Bose–Hubbard model on the diamond lattice at fixed chemical potential: moment bootstrap

Each site of the infinite diamond lattice holds any number of bosons, n = b†b. A site has 4 neighbours.
H = −Σ_⟨ij⟩ (b_i†b_j + h.c.) + 15 Σ n_i(n_i − 1) − Σ n_i.
Bound e, the lowest energy per site over all particle numbers.

Bounds and proved ranges are rounded outwards (lower ends down, upper ends up). Gaps come from the rounded bounds.

For a first lower bound, dropping (b_i − b_j)†(b_i − b_j) ≥ 0 from every bond leaves 15n(n − 1) − 5n on each site. For n = 0, 1, 2, … this convex function starts 0, −5, 20, 75, so e ≥ −5.

Trial states give the upper bounds −1.744 from a mean-field product with ⟨n⟩ = 0.65 and |⟨b⟩| = 0.57; −1.783 from a product of clusters of 4 sites.

The bootstrap works with the moments of a large periodic lattice's ground state, which stays a ground state when averaged over the space group, complex conjugation and the global phase. Let 1 be a neighbour of site 0, and average over the choices. Then
e = −⟨n⟩ + 15⟨b†²b²⟩ − 4⟨b₀†b₁⟩.
Minimizing this under constraints that the ground state obeys gives a lower bound. For any operators O, the matrix ⟨O†O′⟩ is positive (positivity), and ⟨[H, O]⟩ = 0 (stationarity). As no O can lower the energy, the matrix G(O, O′) = ½⟨O†[H, O′] + O′†[H, O]⟩ is positive too (stability). For example,
G(b, b) = ⟨n⟩ − 30⟨b†²b²⟩ + 4⟨b₀†b₁⟩
G(b†, b†) = −1 + 59⟨n⟩ + 30⟨b†²b²⟩ − 4⟨b₀†b₁⟩
G(n, n) = 4⟨b₀†b₁⟩
G(b², b²) = −28⟨b†²b²⟩ − 60⟨b†³b³⟩ + 8⟨b₀†²b₀b₁⟩
G(b†b², b†b²) = −29⟨b†²b²⟩ − 89⟨b†³b³⟩ − 30⟨b†⁴b⁴⟩ + 8⟨b₀†²b₀b₁⟩ + 4⟨b₀†³b₀²b₁⟩
G(b†², b†²) = 56 + 472⟨n⟩ + 388⟨b†²b²⟩ + 60⟨b†³b³⟩ − 16⟨b₀†b₁⟩ − 8⟨b₀†²b₀b₁⟩
G(b, b†b²) = −29⟨b†²b²⟩ − 30⟨b†³b³⟩ + 4⟨b₀†²b₀b₁⟩

The first rung is positivity for the operators 1, b₀², b₀³, and b, b† and n on site 0 and its 4 neighbours. Later rungs add stationarity and stability, which grow with the moments in use, and these groups of operators with their adjoints (not counting any that the first rung has):
hops (8 operators): b_i†b_j, n_j on bonds at site 0
far (24 operators): b within two steps
two-step (36 operators): b_i†b_k for two-step paths that contain site 0
cubics (42 operators): b_i, n_i b_i, n_i b_j, b_i†b_j² on the hops' bonds
pairs (17 operators): b_i², b_i b_j there
quartics (25 operators): b_i†²b_i², b_i†²b_i b_j, n_i n_j there
integers: ⟨O†(n₀ − m)(n₀ − m − 1)O′⟩ is positive, for m = 0…3 and O of degree 2 or less
Each dual certificate is checked in interval arithmetic. Its residual is controlled by a priori bounds ⟨b†ᵏbᵏ⟩ ≤ 1.2, 0.20, 0.069, 0.024, … for k = 1, 2, …, which follow from G(bᵏ, bᵏ) ≥ 0.

Each row keeps the earlier constraints. Where there was a choice, the first column shows the gap that each candidate would leave, and the best was taken. Gaps to −1.783 are relative to the size of the best trial state's hopping energy, which is 1.34.
gap if added | added | moments | largest matrix | e ≥ | gap | seconds (other candidates excluded)
– | first rung | 7 | 6 | −5.001 | 240% | 0.03
– | stationarity and stability | 11 | 6 | −5.001 | 240% | 0.02
hops 106%, far 240%, two-step 156%, cubics 28%, pairs 240%, quartics 240%, integers 238%* | cubics | 35 | 26 | −2.158 | 28% | 0.06
hops 28%, far 25%, two-step 28%, pairs 27%, quartics 28%, integers 26% | far | 57 | 38 | −2.124 | 25% | 0.08
hops 25%, two-step 25%, pairs 24%, quartics 25%, integers 22% | integers | 80 | 38 | −2.083 | 22% | 0.1
hops 22%, two-step 22%, pairs 22%, quartics 22% | pairs | 93 | 38 | −2.079 | 22% | 0.3
hops 22%, two-step 22%, quartics 22% | quartics | 106 | 38 | −2.072 | 22% | 0.2
hops 18%, two-step 20% | hops | 240 | 39 | −2.023 | 18% | 0.5
– | two-step | 251 | 75 | −1.989 | 15% | 0.9
The last rung has 28 stationarity equations. Its gap is 46% without stability, 20% without quartics, 20% without hops, 18% without two-step, 17% without cubics, 17% without far, 16% without integers, 16% without stationarity and still 15% without pairs. An asterisk means that the solver stalled short of the optimum, and the entry is the best that was certified with those constraints or some of them.

Some optimal moments of the first and last rungs follow. They are uncertified, and quantities at an optimum use their unrounded values. Extremizing a moment on the last rung, with the energy held below the best trial state's, proves a range for it. A dash marks a first-rung moment that isn't in e.
moment | first rung | last rung | proved range
⟨n⟩ | 1.00 | 0.68 | 0.54 to 0.85
⟨b†²b²⟩ | 0.000 | 0.017 | 0.008 to 0.023
⟨b₀†b₁⟩ | 1.000 | 0.392 | 0.304 to 0.394
⟨n₀n₁⟩ | – | 0.41 | 0.21 to 0.69
⟨b†³b³⟩ | – | 0.00011 | −0.00001 to 0.00023
At the last optimum, G(b, b†b²)² ≤ G(b, b) G(b†b², b†b²) reads 0.220² ≤ 1.73 × 0.0589. The density is strictly between 0 and 1, which excludes a Mott insulator of integer filling. Maximizing e under the same constraints, with no trial state, gives e ≤ −1.161. In all, −1.989 ≤ e ≤ −1.783. Fitted to the last rung's moments, the operator A ≈ b₀ + 5.77n₀b₀ − 0.44 Σ_j b_j + 0.056n₀ Σ_j b_j − 0.36 Σ_j n_j b_j has ⟨A†A⟩ = 0.0028 before rounding, against 0.68 for its first term alone, so its square is a nearly tight constraint.

With stationarity, stability, cubics, far and integers added, at other chemical potentials:
coefficient of Σ n | e ≥ | trial state's e | ⟨n⟩
−17/2 | −8.835 | −8.758 | 0.968 to 1.008
−16 | −16.336 | −16.258 | 0.993 to 1.021